Temple's inequality by Wick ordering in two dimensions

(a) A particle in two dimensions has H = −∇² + V with V = x⁴/5 + x²y²/5 + y⁴/4 + 4x² + y² (ħ²/2m = 1). E₀ is its lowest energy. Enclose E₀ from the mean and variance of H in a Gaussian.
(b) As in (a), with V = x⁴/5 + x²y²/2 + y⁴/4 + 4x² + y².

Bounds are rounded outwards (lower ones down, upper ones up), and energy variances are rounded up. Gaps and percentages come from the rounded numbers as printed.

(a) The ground state is unchanged by every reversal of coordinates that keeps V; let E₁ be the next such level. With V₀ = 4x² + 9y²/4,
  V − V₀ = (1/5)(x² + y²/2)² + (1/5)(y² − 25/8)² − 125/64
V₀'s first such excited state is the one that grows as y² times its Gaussian, at 2 + 3/2 + 3 + 3 = 19/2, so E₁ ≥ 19/2 − 125/64 > 15/2 = ρ. If E₁ ≥ ρ, then (H − E₀)(H − ρ) ≥ 0, so a state of mean energy η < ρ and variance σ² gives Temple's bounds η − σ²/(ρ − η) ≤ E₀ ≤ η.

If a Gaussian φ² gives x the variance α, the Wick powers :x²: = x² − α, :x³: = x³ − 3αx and :x⁴: = x⁴ − 6αx² + 3α² are orthogonal, with ⟨(:xⁿ:)²⟩ = n!αⁿ. Mixed powers are their products. In them, the constant term of Hφ/φ is η and the rest gives σ².

Take φ = e^(−x² − 3y²/4), with variances (1/4, 1/3). Then
  Hφ/φ = x⁴/5 + x²y²/5 + y⁴/4 − 5y²/4 + 7/2
    = (1/5):x⁴: + (1/5):x²y²: + (1/4):y⁴: + (11/30):x²: − (7/10):y²: + 773/240
  σ² = (1/5)²(3/32) + (1/5)²(1/36) + (1/4)²(8/27) + (11/30)²(1/8) + (7/10)²(2/9) ≤ 0.15
with 73% of that from :y²:. So η = 773/240 and E₀ ≥ 773/240 − 0.15/(15/2 − 773/240) > 3.1857.

Take φ = e^(−21x²/20 − 5y²/8), with variances (5/21, 2/5). Then
  Hφ/φ = x⁴/5 + x²y²/5 + y⁴/4 − 41x²/100 − 9y²/16 + 67/20
    = (1/5):x⁴: + (1/5):x²y²: + (1/4):y⁴: − (31/700):x²: + (143/1680):y²: + 94093/29400
  σ² = (1/5)²(5000/64827) + (1/5)²(16/441) + (1/4)²(384/625) + (31/700)²(50/441) + (143/1680)²(8/25) ≤ 0.0455
with 84% of that from :y⁴:. So η = 94093/29400 and E₀ ≥ 94093/29400 − 0.0455/(15/2 − 94093/29400) > 3.1898.

So 3.1898 ≤ E₀ ≤ 3.2005, a gap of 0.33% of the zero-point energy. Numerically (uncertified) E₀ ≈ 3.19691. On the same scale the lower bounds 3.1857 and 3.1898 miss it by 0.35% and 0.22%, and the upper bounds 3.2209 and 3.2005 by 0.75% and 0.11%.

(b) With V₀ = 4x² + 9y²/4,
  V − V₀ = x⁴/5 + (1/4)(y² − 5/2)² + x²y²/2 − 25/16
V₀'s first such excited state is the one that grows as y² times its Gaussian, at 2 + 3/2 + 3 + 3 = 19/2, so E₁ ≥ 19/2 − 25/16 > 79/10 = ρ.

Take φ = e^(−x² − 3y²/4), with variances (1/4, 1/3). Then
  Hφ/φ = x⁴/5 + x²y²/2 + y⁴/4 − 5y²/4 + 7/2
    = (1/5):x⁴: + (1/2):x²y²: + (1/4):y⁴: + (7/15):x²: − (5/8):y²: + 779/240
  σ² = (1/5)²(3/32) + (1/2)²(1/36) + (1/4)²(8/27) + (7/15)²(1/8) + (5/8)²(2/9) ≤ 0.144
with 60% of that from :y²:. So η = 779/240 and E₀ ≥ 779/240 − 0.144/(79/10 − 779/240) > 3.214.

So 3.214 ≤ E₀ ≤ 3.246, a gap of 0.99% of the zero-point energy. Numerically (uncertified) E₀ ≈ 3.2244. On the same scale the lower bound misses it by 0.32%, and the upper by 0.67%.